A sum of squares for the Ising model in a tilted field on a tetrahedron

Each site has a spin ½ with Pauli matrices X, Y, Z, and a string is a product of these. Enclose the lowest eigenvalue E₀ of
  (a) H = 2Z₁Z₂ + 2Z₁Z₃ + 2Z₁Z₄ + 2Z₂Z₃ + 2Z₂Z₄ + 2Z₃Z₄ − 5X₁ − 5X₂ − 5X₃ − 5X₄ − 2Z₁ − 2Z₂ − 2Z₃ − 2Z₄
  (b) H = −Z₁Z₂ − Z₁Z₃ − Z₁Z₄ − Z₂Z₃ − Z₂Z₄ − Z₃Z₄ − X₁ − X₂ − X₃ − X₄ − Z₁ − Z₂ − Z₃ − Z₄
  (c) H = Z₁Z₂ − Z₁Z₃ − Z₁Z₄ − Z₂Z₃ − Z₂Z₄ + Z₃Z₄ − 4X₁ − 4X₂ − 4X₃ − 4X₄ − Z₁ − Z₂ − Z₃ − Z₄

Bounds are rounded outwards (lower ones down, upper ones up). Unless stated otherwise, percentages come from the rounded numbers as printed.

(a) Giving each term its own lowest eigenvalue, E₀ ≥ −40. The aim is to write the energy as a constant plus squares A†A, whose means cannot be negative. H is unchanged by the site permutations (1 2 3 4) and (1 2). Average the ground state over the group that these generate, and write ≃ between operators that then have equal means. Then H ≃ 12Z₁Z₂ − 20X₁ − 8Z₁. In A†A, two strings with real coefficients leave a cross term only if they commute, and a relative factor i reverses that. Take
  A₁ = 10 + 2Z₁Z₃ + 2Z₂Z₃ + 2Z₃Z₄ − 10X₃ − 3Z₃
    A₁² = 221 + 40Z₁Z₃ + 40Z₂Z₃ + 40Z₃Z₄ − 200X₃ − 60Z₃ + 8Z₁Z₂ + 8Z₁Z₄ − 12Z₁ + 8Z₂Z₄ − 12Z₂ − 12Z₄ ≃ 221 + 144Z₁Z₂ − 200X₁ − 96Z₁
Let W = A₁², and compare it with the energy term by term:
operator | coefficient in W | in 12H
Z₁Z₂ | 144 | 144
X₁ | −200 | −240
Z₁ | −96 | −96
1 | 221 | 0
So 12H ≃ W − 221 − 40X₁. As ⟨W⟩ ≥ 0 and no string's mean exceeds 1 in size, E₀ ≥ (−221 − 40)/12 = −87/4 = −21.75.

For an upper bound, take these blocks side by side (unnormalized, with Z = 1 on ↑):
  5|↑⟩ + 4|↓⟩ on site 1, with ⟨X₁⟩ = 40/41, ⟨Z₁⟩ = 9/41
  4|↑↑↑⟩ + 5|↑↑↓⟩ + 5|↑↓↑⟩ + 4|↑↓↓⟩ + 5|↓↑↑⟩ + 4|↓↑↓⟩ + 4|↓↓↑⟩ + 2|↓↓↓⟩ on sites 2, 3 and 4, with ⟨X₂⟩ = ⟨X₃⟩ = ⟨X₄⟩ = 136/143, ⟨Z₂⟩ = ⟨Z₃⟩ = ⟨Z₄⟩ = 21/143, ⟨Z₂Z₃⟩ = ⟨Z₂Z₄⟩ = ⟨Z₃Z₄⟩ = −21/143
A term's mean is the product of its parts' means in the blocks. This gives ⟨H⟩ = 2·(9/41)·(21/143) + 2·(9/41)·(21/143) + 2·(9/41)·(21/143) + 2·(−21/143) + 2·(−21/143) + 2·(−21/143) − 5·(40/41) − 5·(136/143) − 5·(136/143) − 5·(136/143) − 2·(9/41) − 2·(21/143) − 2·(21/143) − 2·(21/143) ≤ −21.1516.

Hence −21.75 ≤ E₀ ≤ −21.1516, a gap of 2.8% of the trial energy's depth below the spectrum's mean (at 0). Numerically (uncertified) E₀ ≈ −21.5193, so the upper bound has 61% of the slack.

(b) Term by term, E₀ ≥ −14. Average as before. Then H ≃ −6Z₁Z₂ − 4X₁ − 4Z₁. Take
  A₁ = 9X₂ − 2Z₂ + 10iY₂ + iY₃
    A₁†A₁ = 186 − 180Z₂ − 40X₂ + 20Y₂Y₃ ≃ 186 − 180Z₁ − 40X₁ + 20Y₁Y₂
  A₂ = 7Z₁Z₃ − 7Z₂Z₃ − 2iY₁Z₃ + 2iY₂Z₃
    A₂†A₂ = 106 − 98Z₁Z₂ − 28X₁ − 28X₂ − 8Y₁Y₂ ≃ 106 − 98Z₁Z₂ − 56X₁ − 8Y₁Y₂
Let W = 2A₁†A₁ + 5A₂†A₂:
operator | in W | in 90H
Z₁Z₂ | 5·(−98) = −490 | −540
X₁ | 2·(−40) + 5·(−56) = −360 | −360
Z₁ | 2·(−180) = −360 | −360
Y₁Y₂ | 2·20 + 5·(−8) = 0 | 0
1 | 2·186 + 5·106 = 902 | 0
So 90H ≃ W − 902 − 50Z₁Z₂. Thus E₀ ≥ (−902 − 50)/90 = −476/45 ≥ −10.5778.

For an upper bound, take these blocks side by side:
  7|↑↑⟩ + |↑↓⟩ + |↓↑⟩ on sites 1 and 3, with ⟨X₁⟩ = ⟨X₃⟩ = 14/51, ⟨Z₁⟩ = ⟨Z₃⟩ = 49/51, ⟨Z₁Z₃⟩ = 47/51
  7|↑↑⟩ + |↑↓⟩ + |↓↑⟩ on sites 2 and 4, with ⟨X₂⟩ = ⟨X₄⟩ = 14/51, ⟨Z₂⟩ = ⟨Z₄⟩ = 49/51, ⟨Z₂Z₄⟩ = 47/51
This gives ⟨H⟩ = −(49/51)·(49/51) − 47/51 − (49/51)·(49/51) − (49/51)·(49/51) − 47/51 − (49/51)·(49/51) − 14/51 − 14/51 − 14/51 − 14/51 − 49/51 − 49/51 − 49/51 − 49/51 ≤ −10.4767.

Hence −10.5778 ≤ E₀ ≤ −10.4767, a gap of 0.96% of the trial energy's depth below the spectrum's mean (at 0). Numerically E₀ ≈ −10.5000, so the lower bound has 77% of the slack. Of the unrounded lower bound's slack in the ground state, in shares rounded to add up, the squares in turn hold 44%, 12%, and the leftover terms 44%.

(c) Term by term, E₀ ≥ −26. H is unchanged by the site permutations (1 3 2 4) and (1 2). Average the ground state over the group that these generate, and write ≃ between operators that then have equal means. Then H ≃ 2Z₁Z₂ − 4Z₁Z₃ − 16X₁ − 4Z₁. Take
  A₁ = 9 + Z₁Z₂ − Z₁Z₃ − Z₁Z₄ − 8X₁ − 2Z₁
    A₁² = 152 + 18Z₁Z₂ − 18Z₁Z₃ − 18Z₁Z₄ − 144X₁ − 36Z₁ − 2Z₂Z₃ − 2Z₂Z₄ − 4Z₂ + 2Z₃Z₄ + 4Z₃ + 4Z₄ ≃ 152 + 20Z₁Z₂ − 40Z₁Z₃ − 144X₁ − 32Z₁
Let W = A₁²:
operator | in W | in 10H
Z₁Z₂ | 20 | 20
Z₁Z₃ | −40 | −40
X₁ | −144 | −160
Z₁ | −32 | −40
1 | 152 | 0
So 10H ≃ W − 152 − 16X₁ − 8Z₁. Thus E₀ ≥ (−152 − 16 − 8)/10 = −88/5 = −17.6.

For an upper bound, take these blocks side by side:
  4|↑⟩ + 3|↓⟩ on site 1, with ⟨X₁⟩ = 24/25, ⟨Z₁⟩ = 7/25
  7|↑↑↑⟩ + 5|↑↑↓⟩ + 5|↑↓↑⟩ + 3|↑↓↓⟩ + 4|↓↑↑⟩ + 4|↓↑↓⟩ + 4|↓↓↑⟩ + 3|↓↓↓⟩ on sites 2, 3 and 4, with ⟨X₂⟩ = 14/15, ⟨Z₂⟩ = 17/55, ⟨X₃⟩ = ⟨X₄⟩ = 52/55, ⟨Z₃⟩ = ⟨Z₄⟩ = 47/165, ⟨Z₂Z₃⟩ = ⟨Z₂Z₄⟩ = 1/5, ⟨Z₃Z₄⟩ = 1/165
This gives ⟨H⟩ = (7/25)·(17/55) − (7/25)·(47/165) − (7/25)·(47/165) − 1/5 − 1/5 + 1/165 − 4·(24/25) − 4·(14/15) − 4·(52/55) − 4·(52/55) − 7/25 − 17/55 − 47/165 − 47/165 = −6286/375 ≤ −16.7626.

Hence −17.6 ≤ E₀ ≤ −16.7626, a gap of 5.0% of the trial energy's depth below the spectrum's mean (at 0). Numerically E₀ ≈ −16.8872, so the lower bound has 85% of the slack.